Anticommuting sets for an Ising–XXZ model on a graph of seven sites and seven bonds

Each site has a spin ½ with Pauli matrices X, Y, Z, and a string is a product of these. Enclose the lowest eigenvalue E₀ of
  (a) H = 2Z₁Z₂ + 2Z₂Z₃ + 2Z₂Z₄ + 2Z₂Z₅ + 4Z₂Z₆ + 4Z₂Z₇ + 2Z₆Z₇ + X₂X₇ + Y₂Y₇
  (b) H = 2Z₁Z₂ + 2Z₂Z₃ + 2Z₂Z₄ + 2Z₂Z₅ − Z₂Z₆ − Z₂Z₇ + 2Z₆Z₇ + 2X₂X₇ + 2Y₂Y₇
  (c) H = −2Z₁Z₂ − 2Z₂Z₃ − 2Z₂Z₄ − 2Z₂Z₅ − Z₂Z₆ − Z₂Z₇ + 2Z₆Z₇ + X₂X₇ + Y₂Y₇

Bounds are rounded outwards (lower ones down, upper ones up). Percentages come from the rounded numbers as printed.

(a) Giving each term its own lowest eigenvalue, E₀ ≥ −20. These terms anticommute:
  Z₁Z₂ with X₂X₇, Y₂Y₇
  Z₂Z₃ with X₂X₇, Y₂Y₇
  Z₂Z₄ with X₂X₇, Y₂Y₇
  Z₂Z₅ with X₂X₇, Y₂Y₇
  Z₂Z₆ with X₂X₇, Y₂Y₇
  Z₆Z₇ with X₂X₇, Y₂Y₇
A sum Σ aP of mutually anticommuting strings squares to Σ a², so it is at least −√(Σ a²). Splitting the terms into such groups,
  4Z₂Z₆ + X₂X₇ ≥ −√(16 + 1) = −√17
  2Z₆Z₇ + Y₂Y₇ ≥ −√(4 + 1) = −√5
  2Z₁Z₂ + 2Z₂Z₃ + 2Z₂Z₄ + 2Z₂Z₅ + 4Z₂Z₇ ≥ −12 (term by term)
and E₀ ≥ −12 − √5 − √17 ≥ −18.3592.

Putting a = ⟨P⟩ gives Σ⟨P⟩² ≤ 1 on any such set. These inequalities can be added with weights, even where the sets overlap. The weighted sets
  2 × {Z₁Z₂, X₂X₇}
  2 × {Z₂Z₃, X₂X₇}
  3 × {Z₂Z₆, X₂X₇}
  4 × {Z₂Z₇}
  2 × {Z₂Z₄, Y₂Y₇}
  2 × {Z₂Z₅, Y₂Y₇}
  1 × {Z₂Z₆, Y₂Y₇}
  2 × {Z₆Z₇, Y₂Y₇}
add up to 2⟨Z₁Z₂⟩² + 2⟨Z₂Z₃⟩² + 2⟨Z₂Z₄⟩² + 2⟨Z₂Z₅⟩² + 4⟨Z₂Z₆⟩² + 4⟨Z₂Z₇⟩² + 2⟨Z₆Z₇⟩² + 7⟨X₂X₇⟩² + 7⟨Y₂Y₇⟩² ≤ 18. By Cauchy–Schwarz, with each squared coupling divided by its coefficient in that sum,
  ⟨H⟩² ≤ 18·(4/2 + 4/2 + 4/2 + 4/2 + 16/4 + 16/4 + 4/2 + 1/7 + 1/7) = 2304/7,
so E₀ ≥ −48√7/7 ≥ −18.1423.

For an upper bound, start from the uniform mixture with Z₁Z₂ = Z₂Z₃ = Z₂Z₄ = Z₂Z₅ = Z₂Z₆ = Z₂Z₇ = −1. With c = cos θ and s = sin θ, U = exp(iθG/2) has U†PU = cP + i·sPG if P anticommutes with G. Apply U for
  G = X₂Z₆Y₇, c₁ = 40/41, s₁ = 9/41
Only products of the fixed strings have nonzero means in the starting state, so ⟨Z₁Z₂⟩ = ⟨Z₂Z₃⟩ = ⟨Z₂Z₄⟩ = ⟨Z₂Z₅⟩ = ⟨Z₂Z₆⟩ = −c₁ = −40/41, ⟨Z₂Z₇⟩ = −1, ⟨Z₆Z₇⟩ = c₁ = 40/41, ⟨X₂X₇⟩ = ⟨Y₂Y₇⟩ = −s₁ = −9/41. This gives ⟨H⟩ = 2·(−40/41) + 2·(−40/41) + 2·(−40/41) + 2·(−40/41) + 4·(−40/41) + 4·(−1) + 2·(40/41) − 9/41 − 9/41 = −582/41 ≤ −14.1951.

Hence −18.1423 ≤ E₀ ≤ −14.1951, a gap of 28% of the trial energy's depth below the spectrum's mean (at 0). Numerically (uncertified) E₀ ≈ −14.1980, so the lower bound has over 99% of the slack.

(b) Term by term, E₀ ≥ −16. Grouping the terms,
  2Z₂Z₅ + 2Y₂Y₇ ≥ −√(4 + 4) = −2√2
  2X₂X₇ + 2Z₆Z₇ ≥ −√(4 + 4) = −2√2
  2Z₁Z₂ + 2Z₂Z₃ + 2Z₂Z₄ − Z₂Z₆ − Z₂Z₇ ≥ −8 (term by term)
and E₀ ≥ −8 − 4√2 ≥ −13.6569.

The weighted sets
  4 × {Z₁Z₂, X₂X₇}
  4 × {Z₂Z₃, X₂X₇}
  1 × {Z₂Z₄, X₂X₇}
  2 × {Z₂Z₆, X₂X₇}
  2 × {Z₂Z₇}
  3 × {Z₂Z₄, Y₂Y₇}
  4 × {Z₂Z₅, Y₂Y₇}
  4 × {Z₆Z₇, Y₂Y₇}
add up to 4⟨Z₁Z₂⟩² + 4⟨Z₂Z₃⟩² + 4⟨Z₂Z₄⟩² + 4⟨Z₂Z₅⟩² + 2⟨Z₂Z₆⟩² + 2⟨Z₂Z₇⟩² + 4⟨Z₆Z₇⟩² + 11⟨X₂X₇⟩² + 11⟨Y₂Y₇⟩² ≤ 24. By Cauchy–Schwarz,
  ⟨H⟩² ≤ 24·(4/4 + 4/4 + 4/4 + 4/4 + 1/2 + 1/2 + 4/4 + 4/11 + 4/11) = 1776/11,
so E₀ ≥ −12.7065.

For an upper bound, take these blocks side by side (unnormalized, with Z = 1 on ↑):
  |↑⟩ on site 1, with ⟨Z₁⟩ = 1
  |↑↓↓⟩ − 6|↓↓↑⟩ on sites 2, 6 and 7, with ⟨Z₂⟩ = ⟨Z₆Z₇⟩ = −35/37, ⟨X₂X₇⟩ = ⟨Y₂Y₇⟩ = −12/37, ⟨Z₂Z₆⟩ = 35/37, ⟨Z₂Z₇⟩ = −1
  |↑⟩ on site 3, with ⟨Z₃⟩ = 1
  |↑⟩ on site 4, with ⟨Z₄⟩ = 1
  |↑⟩ on site 5, with ⟨Z₅⟩ = 1
A term's mean is the product of its parts' means in the blocks. This gives ⟨H⟩ = 2·(−35/37) + 2·(−35/37) + 2·(−35/37) + 2·(−35/37) − 35/37 + 1 + 2·(−35/37) + 2·(−12/37) + 2·(−12/37) = −396/37 ≤ −10.7027.

Hence −12.7065 ≤ E₀ ≤ −10.7027, a gap of 19% of the trial energy's depth below the spectrum's mean (at 0). Numerically E₀ ≈ −10.7047, so the lower bound has over 99% of the slack.

(c) Term by term, E₀ ≥ −14. Grouping the terms,
  −2Z₂Z₅ + Y₂Y₇ ≥ −√(4 + 1) = −√5
  X₂X₇ + 2Z₆Z₇ ≥ −√(1 + 4) = −√5
  −2Z₁Z₂ − 2Z₂Z₃ − 2Z₂Z₄ − Z₂Z₆ − Z₂Z₇ ≥ −8 (term by term)
and E₀ ≥ −8 − 2√5 ≥ −12.4722.

The weighted sets
  4 × {Z₁Z₂, X₂X₇}
  4 × {Z₂Z₃, X₂X₇}
  1 × {Z₂Z₄, X₂X₇}
  2 × {Z₂Z₆, X₂X₇}
  2 × {Z₂Z₇}
  3 × {Z₂Z₄, Y₂Y₇}
  4 × {Z₂Z₅, Y₂Y₇}
  4 × {Z₆Z₇, Y₂Y₇}
add up to 4⟨Z₁Z₂⟩² + 4⟨Z₂Z₃⟩² + 4⟨Z₂Z₄⟩² + 4⟨Z₂Z₅⟩² + 2⟨Z₂Z₆⟩² + 2⟨Z₂Z₇⟩² + 4⟨Z₆Z₇⟩² + 11⟨X₂X₇⟩² + 11⟨Y₂Y₇⟩² ≤ 24. By Cauchy–Schwarz,
  ⟨H⟩² ≤ 24·(4/4 + 4/4 + 4/4 + 4/4 + 1/2 + 1/2 + 4/4 + 1/11 + 1/11) = 1632/11,
so E₀ ≥ −12.1805.

For an upper bound, start from the uniform mixture with Z₁Z₂ = Z₂Z₃ = Z₂Z₄ = Z₂Z₅ = Z₂Z₆ = 1, Z₆Z₇ = −1. Apply U for
  G = X₂Z₆Y₇, c₁ = 40/41, s₁ = −9/41
Then ⟨Z₁Z₂⟩ = ⟨Z₂Z₃⟩ = ⟨Z₂Z₄⟩ = ⟨Z₂Z₅⟩ = ⟨Z₂Z₆⟩ = c₁ = 40/41, ⟨Z₂Z₇⟩ = −1, ⟨Z₆Z₇⟩ = −c₁ = −40/41, ⟨X₂X₇⟩ = ⟨Y₂Y₇⟩ = s₁ = −9/41. This gives ⟨H⟩ = −2·(40/41) − 2·(40/41) − 2·(40/41) − 2·(40/41) − 40/41 + 1 + 2·(−40/41) − 9/41 − 9/41 = −417/41 ≤ −10.1707.

Hence −12.1805 ≤ E₀ ≤ −10.1707, a gap of 20% of the trial energy's depth below the spectrum's mean (at 0). Numerically E₀ ≈ −10.1803, so the lower bound has over 99% of the slack.